The saturation field of the spin-(1, ½, 3/2) Heisenberg branched chain with single-ion anisotropy and biquadratic exchange

Each cell n ∈ ℤ has spins aₙ, bₙ and cₙ of lengths 1, ½ and 3/2 (ħ = 1), and

H = H₀ − h Sᶻ_total, with H₀ = Σₙ [aₙ·cₙ + cₙ·aₙ₊₁ + 0.5 aₙ·bₙ − (aᶻₙ)² − (cᶻₙ)² − 0.2 [(aₙ·cₙ)² + (cₙ·aₙ₊₁)²]].

Bracket h_sat, the least h at which the polarized state is a ground state.

Bounds and percentage ranges are rounded outwards (lower ends down, upper ends up), but values after ≈ are rounded to the nearest. Excesses come from the printed numbers.

The polarized state has ⟨H₀⟩ = 2 × 3/2 + 0.5 × 1/2 − 1 − 9/4 − 2 × 0.2 × 9/4 = −0.9 per cell. A magnon (one spin lowered by a step) of momentum k costs an eigenvalue of h + T, where the Hermitian matrix T has

T_aa = −1.95, T_bb = −0.5, T_cc = 0.2, T_ab = 0.25√2, T_ac = 0.45√6 (1 + e^(−ik)), T_bc = 0.

With u = cos k, det(h + T) = h³ − 2.25h² − 2.43uh − 2.07h + 1.215u + 1.385. This is h³ − 2.25h² − 4.5h + 2.6 at k = 0 and (h + 0.2)(h² − 2.45h + 0.85) at k = π. Over all k, the largest root in h occurs at k = 0. Below it a magnon lowers the energy, so h_sat ≥ h₁ ≈ 3.35920.

N magnons that change H₀ by E prove h_sat ≥ −E/N. A site named twice is lowered twice. On Bloch sums of the magnon pairs a₁a₁, a₁c₁, c₁c₁ and c₁a₂ with momentum 0, H₀ changes by [[−7.1, 0.65√6, −0.4√3, 0.65√6], [0.65√6, −1.25, 1.1√2, 0], [−0.4√3, 1.1√2, −2, 1.1√2], [0.65√6, 0, 1.1√2, −1.25]], with lowest level at most −8.1906, so h_sat ≥ 4.0953, above h₁. Each row below limits the span from the first magnon to the last, in sites ordered a₁, b₁, c₁, a₂, …, which cramps the larger N.

N | greatest span | states | momentum | mean span | h_sat ≥ | above h₁?
2 | 48 | 146 | 0 | 0.4 | 4.1795 | yes
3 | 24 | 925 | 0 | 8.4 | 3.9062 | yes
4 | 12 | 1096 | 0 | 7.3 | 4.1433 | yes
5 | 8 | 857 | 0 | 6.1 | 3.8388 | yes
6 | 6 | 472 | 0 | 6.0 | 3.7917 | yes

The two magnons favour a₁a₁ (74%), a₁c₁ (8.0%) and c₁a₂ (8.0%), with the rest spread over other configurations.

From above, H is the sum of the translates of

K = a₁·c₁ + c₁·a₂ + (1/2) a₁·b₁ − (1/2) [(aᶻ₁)² + (aᶻ₂)²] − (cᶻ₁)² − (1/5) [(a₁·c₁)² + (c₁·a₂)²] − h[(1/2) (aᶻ₁ + aᶻ₂) + bᶻ₁ + cᶻ₁],

whose polarized state lies below all its states with 1, 2, 3 and 4 magnons beyond h ≈ 3.403, 4.422, 3.865 and 3.940 respectively (no larger number needs more than the highest of these), so h_sat ≤ 4.422. Longer runs of sites, and added terms that cancel between translates, give these upper bounds:

best cluster tried of each length | equal shares | best terms added | excess over 4.1795 | time
a₁…a₂ | 4.422 | 4.302 | 2.9% | 0.1 s
c₁…a₃ | 6.379 | 4.240 | 1.4% | 0.4 s
a₁…c₂ | 6.157 | 4.239 | 1.4% | 0.9 s
a₁…a₃ | 5.905 | 4.201 | 0.51% | 8 s

So 4.1795 ≤ h_sat ≤ 4.201, which exceeds h₁ by 24.4 to 25.1%. The lower bound comes from the row with N = 2 and greatest span 48, and the upper from the row a₁…a₃, by separate certificates that are not printed.

With coupling g on (aₙ·cₙ)² + (cₙ·aₙ₊₁)², and 2, 3 and 4 magnons kept within spans of only 32, 16 and 10 sites, which can understate or hide their binding:

g | h₁ | reached at | from 2 to 4 magnons | best upper bound on a₁…a₃
−0.1 | 3.6027 | k = 0 | 3.9338 (N = 2) | 3.9674
−0.3 | 3.1166 | k = 0 | 4.4516 (N = 2) | 4.4649
−0.4 | 2.8751 | k = 0 | 4.7370 (N = 2) | 4.7457
−0.6 | 2.3969 | k = 0 | 5.3304 (N = 2) | 5.3344
−0.8 | 1.9290 | k = 0 | 5.9410 (N = 2) | 5.9429